Effective mass along ∇x from the ground state's density, in an oblique lattice with plane group p1

In the infinite continuum, H = −∇² + (∇²√ρ)/√ρ has ground state √ρ, where

ρ = 1 + 0.35 C₁ − 0.2 C₂ − 0.35 C₃
C₁ = cos x
C₂ = cos(x − y)
C₃ = sin(x + y)

The coordinates are the phases of the reciprocal basis vectors, in which ∇² = ∂x² + 0.5∂x∂y + 1.5∂y². For small k along ∇x the lowest band is φ|k|². Bound φ = m/m*, which is also a mean-field condensate's superfluid fraction at this density.

Bounds are rounded outwards (lower ones down, upper ones up). Percentages come from the printed numbers.

For periodic u, the state √ρ exp(iκ(x + u)) has energy κ²J, where J = ⟨ρ|∇(x + u)|²⟩ is a mean over the cell. The best u is exact to order κ², so φ = min J. Subdividing the cell proves 0.16 ≤ ρ ≤ 1.84, so φ ≥ 0.16. By Cauchy–Schwarz, any conserved current also gives a lower bound. A uniform one gives φ ≥ 1/⟨1/ρ⟩ ≥ 0.80. At fixed x, ρ averages to 1 + 0.35 cos x, so the best u(x) gives the harmonic mean of that, φ ≤ 0.94.

Any u has a residual r = ∇·ρ∇(x + u), and correcting it would lower J by exactly ⟨r (−∇·ρ∇)⁻¹ r⟩. Replacing ρ there by its extremes puts the minimum between J − R/0.16 and J − R/1.84, where R = ⟨r (−∇²)⁻¹ r⟩. These twelve waves are needed, with −∇²f = tf:

wave | t | mean square
f₁ = sin x | 1 | 1/2
f₂ = sin(x − y) | 2 | 1/2
f₃ = cos(x + y) | 3 | 1/2
f₄ = cos y | 1.5 | 1/2
f₅ = sin y | 1.5 | 1/2
f₆ = cos 2x | 4 | 1/2
f₇ = sin 2x | 4 | 1/2
f₈ = sin(2x − y) | 4.5 | 1/2
f₉ = cos 2y | 6 | 1/2
f₁₀ = cos(2x + y) | 6.5 | 1/2
f₁₁ = sin(2x − 2y) | 8 | 1/2
f₁₂ = sin(2x + 2y) | 12 | 1/2

∇x·∇C₁ = −f₁, ∇x·∇C₂ = −0.75 f₂ and ∇x·∇C₃ = 1.25 f₃. So u = 0 has r = −0.35 f₁ + 0.15 f₂ − 0.4375 f₃ and R = 0.35²×(1/2)/1 + 0.15²×(1/2)/2 + 0.4375²×(1/2)/3 ≈ 0.09878, giving 0.38 ≤ φ ≤ 0.95, which gains nothing from below. Next vary u in f₁, f₂ and f₃.

−∇·(C₁∇f₁) = f₇
−∇·(C₂∇f₁) = (1/8) f₅ + (7/8) f₈
−∇·(C₃∇f₁) = −(1/8) f₄ − (9/8) f₁₀
−∇·(C₁∇f₂) = −(5/8) f₅ + (11/8) f₈
−∇·(C₂∇f₂) = 2 f₁₁
−∇·(C₃∇f₂) = −(3/4) f₆ + (5/4) f₉
−∇·(C₁∇f₃) = (7/8) f₄ + (17/8) f₁₀
−∇·(C₂∇f₃) = (5/4) f₆ + (7/4) f₉
−∇·(C₃∇f₃) = 3 f₁₂

With coefficients c₁, c₂ and c₃, J = 1 + 0.35 c₁ − 0.15 c₂ + 0.4375 c₃ + 0.5 c₁² + c₂² + 1.5 c₃². Near its minimum, u = −0.35 f₁ + 0.07 f₂ − 0.15 f₃ has J ≈ 0.9013 and
r = 0.01 f₂ + 0.0125 f₃ + 0.06125 f₄ + 0.0065625 f₅ − 0.055875 f₆ + 0.1225 f₇ − 0.0949375 f₈ − 0.021875 f₉ + 0.249375 f₁₀ + 0.028 f₁₁ − 0.1575 f₁₂.
Then R ≈ 0.0105 (its largest parts being 46% from f₁₀, 18% from f₇ and 12% from f₄), so 0.835 ≤ φ ≤ 0.896. The best u has the symmetry of ∇x·∇ρ, and all such waves up to a cutoff give:

symmetrized waves in u | J ≤ | φ ≥ | φ ≤ | width/(1 − φ) | time
8 with t ≤ 3 | 0.900 | 0.841 | 0.895 | 48% | 0.8 ms
22 with t ≤ 8 | 0.891 | 0.875 | 0.890 | 13% | 10 ms
50 with t ≤ 18 | 0.8877 | 0.8858 | 0.8876 | 1.6% | 4 ms
112 with t ≤ 41 | 0.88722 | 0.88704 | 0.88720 | 0.14% | 2 ms
256 with t ≤ 96 | 0.8871643 | 0.8871604 | 0.8871640 | 0.0032% | 22 ms
414 with t ≤ 156 | 0.88716315 | 0.88716290 | 0.88716313 | 0.00020% | 38 ms

So 1.12718841 ≤ m*/m ≤ 1.12718871. Second order in ρ − 1 gives 1 − 0.09878, which is provably too high, by about 12% of 1 − φ. Along ∇y, φ lies in [0.937, 0.938], so that direction is lighter.

Changing the modulation gives:

ρ | second order | certified φ
1 + 0.175 C₁ − 0.1 C₂ − 0.175 C₃ | 0.975 | [0.974, 0.975]
1 − 0.2 C₂ − 0.35 C₃ | 0.962 | [0.960, 0.961]
1 + 0.35 C₁ − 0.35 C₃ | 0.907 | [0.895, 0.896]
1 + 0.35 C₁ − 0.2 C₂ | 0.933 | [0.929, 0.930]